Ising model on the honeycomb lattice, with J₁, J₂, J₃ and J₆

The infinite honeycomb lattice consists of the integer points (x, y) with x − y not divisible by 3, with metric R² = x² + xy + y². Each site has a spin σ = ±1, and H = Σ J σᵢσⱼ, counting each pair once, with couplings labelled by symmetry class.

class | R² | example | pairs per site
1 | 1 | (1,0) to (0,1) | 3/2
2 | 3 | (2,0) to (0,1) | 3
3 | 4 | (−1,0) to (1,0) | 3/2
6 | 12 | (−2,0) to (0,2) | 3

Bound the ground-state energy per site, E₀, for (J₁, J₂, J₃, J₆) = (5, 1, 1, 1), (5, −1, −2, 1), (−3, 1, 1, 1), (−3, 1, −1, 1), (2, 2, 2, 1), (−5, 4, −4, 5), (−10, 2, 1, 1) and (20, 4, −5, 2).

With spatial averages C = ⟨σᵢσⱼ⟩, the energy per site is E = (3/2)J₁C₁ + 3J₂C₂ + (3/2)J₃C₃ + 3J₆C₆. An inequality that holds in every state of a small cluster can be averaged over all the cluster's symmetry images. That makes it a linear constraint on these moments in any configuration, periodic or not. Below, a, b, c, … are the values on a cluster's sites, in order, and brackets give the classes of their pairs. Each step adds a constraint that the last optimum violates, and minimizes E again. The steps were picked from a wider search, with the final certificate known.

For (5, 1, 1, 1), E = (15/2)C₁ + 3C₂ + (3/2)C₃ + 3C₆. Term by term, E ≥ −15 at the moments (C₁, C₂, C₃, C₆) = (−1, −1, −1, −1).
On the triangle a (1,0), b (2,0), c (0,1) [ab, ac in class 1; bc in 2], ⟨(a+b+c)²⟩ = 3 + 4C₁ + 2C₂ ≥ 1, as the sum is odd, so L₁ = 1 + 2C₁ + C₂ ≥ 0. It was −2 at the last optimum; now linear programming gives E ≥ −9 at (−1, 1, −1, −1).
On the equilateral triangle a (2,−2), b (−2,0), c (0,2) [all pairs in class 6], (a+b+c)² ≥ 1 gives L₂ = 1 + 3C₆ ≥ 0. It was −2; now E ≥ −7 at (−1, 1, −1, −1/3).
On (−1,0), (1,0), (1,2) [ab, bc in 3; ac in 6], (a+b+c)² ≥ 1 gives L₃ = 1 + 2C₃ + C₆ ≥ 0. It was −4/3; now E ≥ −6 at (−1, 1, −1/3, −1/3).
On (0,−1), (1,0), (2,1) [ab, bc in 2; ac in 6], (a−b+c)² ≥ 1 gives L₄ = 1 − 2C₂ + C₆ ≥ 0. It was −4/3; now E ≥ −11/2 at (−2/3, 1/3, −1/3, −1/3).
The certificate is E + 11/2 = (15/4)L₁ + (5/8)L₂ + (3/4)L₃ + (3/8)L₄, in which no term is negative. From above, a search of periodic cells suggests σ = −1 only where 7x − y ≡ 1, 2, 5, 7, 11, 16, 20, 22 mod 24 (16-site cell). Per cell 20 of 24, 16 of 48, 16 of 24 and 32 of 48 pairs are antiparallel, which matches the optimum, so E₀ = −11/2.
Relative to the ordering energy (a uniformly random configuration’s energy minus this one’s), 11/2, the gap went 173%, 64%, 27%, 9.1%, 0, and dropping one constraint reopens it to 118% (L₁), 23% (L₂), 18% (L₃) or 9.1% (L₄). For general couplings the multipliers are 3J₁/4 on L₁, (4J₂ + 8J₆ − J₁ − 2J₃)/8 on L₂, 3J₃/4 on L₃ and (3J₁ − 12J₂)/8 on L₄. Varying J₃ alone, the proof holds for 0 ≤ J₃ ≤ 7/2. Below 0 the structure is beaten by σ = −1 only where x − y ≡ 1, 4, 8, 11 mod 12 (8-site cell), with moments (−2/3, 1/3, 0, −1/3). Above 7/2 it is beaten by σ = −1 only where x − y ≡ 2 mod 3 (2-site cell), with moments (−1, 1, −1, 1).

For (5, −1, −2, 1), E = (15/2)C₁ − 3C₂ − 3C₃ + 3C₆. With L₁ to L₄, E ≥ −21/2 at (−1, 1, 1, 1).
On (−1,0), (1,0), (0,1) [bc in 1; ac in 2; ab in 3], (b+c−a)² ≥ 1 gives L₅ = 1 + C₁ − C₂ − C₃ ≥ 0. It was −2; now E ≥ −7 at (−2/3, 1/3, 0, −1/3).
The certificate is E + 7 = (9/4)L₁ + (5/8)L₂ + (9/8)L₄ + 3L₅. Take σ = −1 only where x − y ≡ 1, 4, 8, 11 mod 12 (8-site cell). Per cell 10 of 12, 8 of 24, 6 of 12 and 16 of 24 pairs are antiparallel, which matches the optimum, so E₀ = −7.
Relative to the ordering energy, 7, the gap went 50%, 0, and dropping one constraint reopens it to 21% (L₁), 18% (L₂), 7.1% (L₄) or 50% (L₅). As C₂ = 1/3 + (1/6)L₂ − (1/2)L₄, any configuration within ε of E₀ has 1/3 − (4/9)ε ≤ C₂ ≤ 1/3 + (4/15)ε.

For (−3, 1, 1, 1), E = −(9/2)C₁ + 3C₂ + (3/2)C₃ + 3C₆. With L₁ to L₅, E ≥ −9 at (1, −1, −1/3, −1/3).
On the sites of L₁, (b+c−a)² ≥ 1 gives L₆ = 1 − 2C₁ + C₂ ≥ 0. It was −2; now E ≥ −9/2 at (0, −1, −1/3, −1/3).
On (2,0), (0,1), (1,2) [all pairs in class 2], (a+b+c)² ≥ 1 gives L₇ = 1 + 3C₂ ≥ 0. It was −2; now E ≥ −4 at (1/3, −1/3, −1/3, −1/3).
The certificate is E + 4 = (3/4)L₂ + (3/4)L₃ + (9/4)L₆ + (1/4)L₇. Take σ = −1 only where y ≡ 0, 1 mod 4 (8-site cell). Per cell 4 of 12, 16 of 24, 8 of 12 and 16 of 24 pairs are antiparallel, which matches the optimum, so E₀ = −4.
Relative to the ordering energy, 4, the gap went 125%, 13%, 0, and dropping one constraint reopens it to 38% (L₂), 25% (L₃), 75% (L₆) or 13% (L₇). The simpler choice of σ = −1 only where x ≡ 0 mod 3 (6-site √3×√3 cell) has moments (1/9, −1/3, 1/9, −1/3), so the certificate's nonzero terms are L₃ = 8/9 and L₆ = 4/9, and it lies (3/4)·(8/9) + (9/4)·(4/9) = 5/3 above the lower bound.

For (−3, 1, −1, 1), E = −(9/2)C₁ + 3C₂ − (3/2)C₃ + 3C₆. With L₁ to L₇, E ≥ −5 at (1/3, −1/3, 1, −1/3).
On the sites of L₃, (a−b+c)² ≥ 1 gives L₈ = 1 − 2C₃ + C₆ ≥ 0. It was −4/3; now E ≥ −4 at (1/3, −1/3, 1/3, −1/3).
On a (1,0), b (2,0), c (0,1), d (2,1), e (0,2) [ab, ac, bd, ce in 1; ad, ae, bc, de in 2; be, cd in 3], ⟨(a−b−c+d+e)²⟩ = 5 − 8C₁ + 8C₂ − 4C₃ ≥ 1, so L₉ = 1 − 2C₁ + 2C₂ − C₃ ≥ 0. It was −2/3; now E ≥ −7/2 at (2/3, 1/3, 1/3, −1/3).
The certificate is E + 7/2 = (7/8)L₂ + (3/8)L₄ + (3/4)L₆ + (3/2)L₉. Take σ = −1 only where x + y ≡ 0, 1, 2, 3 mod 8 (16-site cell). Per cell 4 of 24, 16 of 48, 8 of 24 and 32 of 48 pairs are antiparallel, which matches the optimum, so E₀ = −7/2.
Relative to the ordering energy, 7/2, the gap went 43%, 14%, 0, and dropping one constraint reopens it to 50% (L₂), 14% (L₆) or 14% (L₉). Dropping just L₄ costs nothing. For general couplings the multipliers are (J₁ + 4J₂ + 2J₃ + 8J₆)/8 on L₂, (−3J₁ − 12J₂ − 6J₃)/8 on L₄, (6J₃ − 3J₁)/4 on L₆ and −3J₃/2 on L₉. Varying J₆ alone, the proof holds for J₆ ≥ 1/8. Below 1/8 the structure is beaten by σ = +1 everywhere, with moments (1, 1, 1, 1).

For (2, 2, 2, 1), E = 3C₁ + 6C₂ + 3C₃ + 3C₆. With L₁ to L₉, E ≥ −5 at (−1/3, −1/3, −1/3, −1/3).
On the sites of L₉, ⟨(a+b+c+d+e)²⟩ = 5 + 8C₁ + 8C₂ + 4C₃ ≥ 1, so L₁₀ = 1 + 2C₁ + 2C₂ + C₃ ≥ 0. It was −2/3; now E ≥ −4 at (0, −1/3, −1/3, −1/3).
The certificate is E + 4 = (3/4)L₂ + (3/4)L₃ + L₇ + (3/2)L₁₀. Take σ = −1 only where 7x − y ≡ 1, 2, 4, 5, 7, 8, 11, 22 mod 24 (16-site cell). Per cell 12 of 24, 32 of 48, 16 of 24 and 32 of 48 pairs are antiparallel, which matches the optimum, so E₀ = −4.
Relative to the ordering energy, 4, the gap went 25%, 0, and dropping one constraint reopens it to 38% (L₂), 25% (L₃), 13% (L₇) or 25% (L₁₀). As C₃ = −1/3 − (1/6)L₂ + (1/2)L₃, any configuration within ε of E₀ has −1/3 − (2/9)ε ≤ C₃ ≤ −1/3 + (2/3)ε.

For (−5, 4, −4, 5), E = −(15/2)C₁ + 12C₂ − 6C₃ + 15C₆. With L₁ to L₁₀, E ≥ −11 at (0, −1/3, 1/3, −1/3).
The certificate is E + 11 = (37/8)L₂ + (3/2)L₇ + (9/8)L₈ + (15/4)L₉. Take σ = −1 only where x + y ≡ 0, 1, 3, 6 mod 8 (16-site cell). Per cell 12 of 24, 32 of 48, 8 of 24 and 32 of 48 pairs are antiparallel, which matches the optimum, so E₀ = −11.
Relative to the ordering energy, 11, dropping one constraint reopens the gap to 84% (L₂), 6.8% (L₇), 14% (L₈) or 23% (L₉). For general couplings the multipliers are (2J₃ + 8J₆ − J₁)/8 on L₂, (J₁ + 2J₂)/2 on L₇, (3J₁ − 6J₃)/8 on L₈ and −3J₁/4 on L₉. Varying J₂ alone, the proof holds for J₂ ≥ 5/2. Below 5/2 the structure is beaten by σ = −1 only where x + y ≡ 0, 1, 2, 3 mod 8 (16-site cell), with moments (2/3, 1/3, 1/3, −1/3).

For (−10, 2, 1, 1), E = −15C₁ + 6C₂ + (3/2)C₃ + 3C₆. With L₁ to L₁₀, E ≥ −19/2 at (2/3, 1/3, −1/3, −1/3).
On the sites of L₅, (a+b−c)² ≥ 1 gives L₁₁ = 1 − C₁ − C₂ + C₃ ≥ 0. It was −1/3; now E ≥ −55/6 at (5/9, 1/9, −1/3, −1/3).
On a (1,−1), b (−1,0), c (1,0), d (2,0), e (−1,1), f (0,1), g (−2,2), k (0,2), add these lines, whose means follow the arrows:
  −(cf + ef) − 3(ac + be + cd + eg) → −14C₁
  2(ad + bg) + df + fg − (ce + ck + ek) − 2ab → C₂
  2(ae + bc + dk + gk) → 8C₃
  3dg → 3C₆
  ak + bk − (cg + de) → 0, in a further class 4, with R² = 7
Over 2⁸ states the least sum is −10, so L₁₂ = 10 − 14C₁ + C₂ + 8C₃ + 3C₆ ≥ 0. It was −4/3; now E ≥ −9 at (2/3, 1/3, 0, −1/3).
The certificate is E + 9 = (7/8)L₂ + (51/8)L₆ + (1/2)L₁₁ + (1/8)L₁₂. Take σ = −1 only where x − y ≡ 1, 2, 4, 5 mod 12 (8-site cell). Per cell 2 of 12, 8 of 24, 6 of 12 and 16 of 24 pairs are antiparallel, which matches the optimum, so E₀ = −9.
Relative to the ordering energy, 9, the gap went 5.6%, 1.9%, 0, and dropping one constraint reopens it to 17% (L₂), 12% (L₆) or 1.9% (L₁₂). Dropping just L₁₁ costs nothing. The simpler choice of σ = −1 only where x − y ≡ 1, 2 mod 6 (4-site cell) has moments (1/3, −1/3, −1, 1), so the certificate's nonzero term is L₂ = 4, and it lies (7/8)·4 = 7/2 above the lower bound.

For (20, 4, −5, 2), E = 30C₁ + 12C₂ − (15/2)C₃ + 6C₆. With L₁ to L₁₂, E ≥ −119/6 at (−5/9, 1/9, 1/3, −1/3).
On a (0,−1), b (1,−1), c (−1,0), d (1,0), e (2,0), f (−1,1), g (0,1), k (−2,2), l (0,2), add:
  6(de + fk) + 5(bd + cf + dg + fg) + 4(ab + ac + gl) → 44C₁
  4(be + ck + eg + gk) + 2bc − (bg + cg) → 16C₂
  −2(bf + cd) − 4(ag + el + kl) → −16C₃
  8ek → 8C₆
  4(dk + ef) − 4(bl + cl) → 0, in class 4
  2(bk + ce) − 4al → 0, in a further class 5, with R² = 9
Over 2⁹ states the least sum is −28, so L₁₃ = 7 + 11C₁ + 4C₂ − 4C₃ + 2C₆ ≥ 0. It was −2/3; now E ≥ −335/18 at (−17/27, 7/27, 1/9, −1/3).
On a (0,−2), b (0,−1), c (−2,0), d (−1,0), e (1,0), f (2,0), g (0,1), k (−2,2), l (0,2), add:
  2(bd + eg) + ab + cd + ef + gl → 8C₁
  ad + bc + el + fg − (be + dg) → 2C₂
  −(bg + ck + de + kl) → −4C₃
  af + ak + cl + fk → 4C₆
Over 2⁹ states the least sum is −6, so L₁₄ = 3 + 4C₁ + C₂ − 2C₃ + 2C₆ ≥ 0. It was −4/27; now E ≥ −37/2 at (−1/3, −1/3, 1/3, −1/3).
The certificate is E + 37/2 = (31/4)L₁ + (1/2)L₈ + (1/2)L₁₃ + (9/4)L₁₄. Take σ = −1 only where 4x − y ≡ 1, 2, 4, 11 mod 12 (8-site cell). Per cell 8 of 12, 16 of 24, 4 of 12 and 16 of 24 pairs are antiparallel, which matches the optimum, so E₀ = −37/2.
Relative to the ordering energy, 37/2, the gap went 7.2%, 0.60%, 0, and dropping one constraint reopens it to 5.0% (L₁), 1.4% (L₁₃) or 0.60% (L₁₄). Dropping just L₈ costs nothing. As C₃ = 1/3 + (5/6)L₁ − (1/3)L₈ − (1/3)L₁₃ + (1/2)L₁₄, any configuration within ε of E₀ has 1/3 − (2/3)ε ≤ C₃ ≤ 1/3 + (2/9)ε.

The searches whose results were kept took 1 s.